Casimir bounds for Cu₃Gd as a centred triangle

Site 1 is Gd³⁺ (s = 7/2); sites 2, 3, 4 are Cu²⁺ (s = 1/2). H = Σ J Sᵢ·Sⱼ over 6 bonds (model values, cm⁻¹):
J = 30 on 2–3, 2–4, 3–4
J = −6 on 1–2, 1–3, 1–4
Bound E₀, the lowest of its 64 energies, by splitting H into solvable pieces.

Bounds are rounded outwards (lower ones down, upper ones up). Gaps come from the printed bounds.

If H is a sum of pieces, E₀ is at least the sum of their lowest eigenvalues. S(A) sums the spins on the sites A, so S(A)² = Σ s(s+1) + 2Σ Sᵢ·Sⱼ. Two such spins of sizes a and b, coupled to c (written a ⊗ b → c), have S(A)·S(B) = [c(c+1) − a(a+1) − b(b+1)]/2. Images are under the 6 symmetries generated by (3 4) and (2 3).

Minimizing each bond, E₀ ≥ −3×6×(1/2)×(7/2) − 3×30×(1/2)×(1/2 + 1) = −99. That would need S₂·S(3,4) = −2×0.75 = −1.5, below its minimum −1.

A star is a site with some of its neighbours. A linear program shares the couplings among stars:
  15 S₂·S(3,4) ≥ −15×(1/2)×(1 + 1) = −15; likewise S₃·S(2,4) and S₄·S(2,3)
  −6 S₁·S₂ ≥ −6×(7/2)×(1/2) = −10.5; likewise S₁·S₃ and S₁·S₄
Pairs in several pieces get their full J: 2×15 = 30 on 2–3 (and pairs equivalent by symmetry). So E₀ ≥ −3×15 − 3×10.5 = −76.5. No weights do better: ⟨Sᵢ·Sⱼ⟩ = 1.75 on 1–2, 1–3, 1–4; −0.5 on 2–3, 2–4, 3–4 obeys all such inequalities at this energy. But it makes S(2,3,4)² = 2.25 + 2×(−3×0.5) = −0.75, below its minimum 0.75.

Adding triangles and tetrahedra:
  15 S(2,3,4)² ≥ 15×(1/2)×(3/2) = 11.25
  −6 S₁·S₂ ≥ −6×(7/2)×(1/2) = −10.5; likewise S₁·S₃ and S₁·S₄
Subtract the squares' s(s+1) terms, 45×0.75 = 33.75. So E₀ ≥ 11.25 − 3×10.5 − 33.75 = −54. Bicliques such as S(1,2)·S(3,4) gain nothing.

S(A)², S(B)² and S(A)·S(B) commute, so mixed pieces are solvable too, bonded or not:
  −6 S₁·S(2,3,4) + 15 S(2,3,4)² is least at 7/2 ⊗ 1/2 → 4: −6×1.75 + 15×0.75 = 0.75
Subtract the squares' s(s+1) terms, 45×0.75 = 33.75. So E₀ ≥ 0.75 − 33.75 = −33.

Any state's mean energy bounds E₀ from above. A collinear state with 2 down frustrates 1–2, 3–4 and gives −2×10.5 − 2×7.5 + 7.5 + 10.5 = −18. In a coupled state Sᵢ acts as gᵢS(A) (projection theorem), with g = 1 at first. Joining A to B adds the energy K times the product S(A)·S(B), where K = Σ J gᵢgⱼ over the bonds between them:
  Align S(1,2) to 4: g = 1/8 for s = 1/2 and 7/8 for s = 7/2, inner bonds −6×1.75 = −10.5.
  S₃ with S₄, 1/2 ⊗ 1/2 → 0: product (0 − 0.75 − 0.75)/2 = −0.75, K = 30, energy −22.5.
So E₀ ≤ −10.5 − 22.5 = −33, with S = 4 carried by S(1,2).

method | certified E₀ | relative gap to −33.000
6 bonds | ≥ −99.000 | 200%
+ 16 stars | ≥ −76.500 | 132%
+ 5 triangles and tetrahedra | ≥ −54.000 | 64%
+ 3 bicliques | ≥ −54.000 | 64%
1 piece as above | ≥ −33.000 | 0
SDP, ⟨O†O⟩ ≥ 0 for O linear in the spins (2 moments, <0.1 s) | ≥ −43.201 | 31%
SDP, O quadratic (4 moments, <0.1 s) | ≥ −33.0001 | <0.001%
collinear | ≤ −18.000 | 45%
coupled | ≤ −33.000 | 0

The bounds meet: E₀ = −33 cm⁻¹ exactly, and the coupled state minimizes every piece of the last split at once.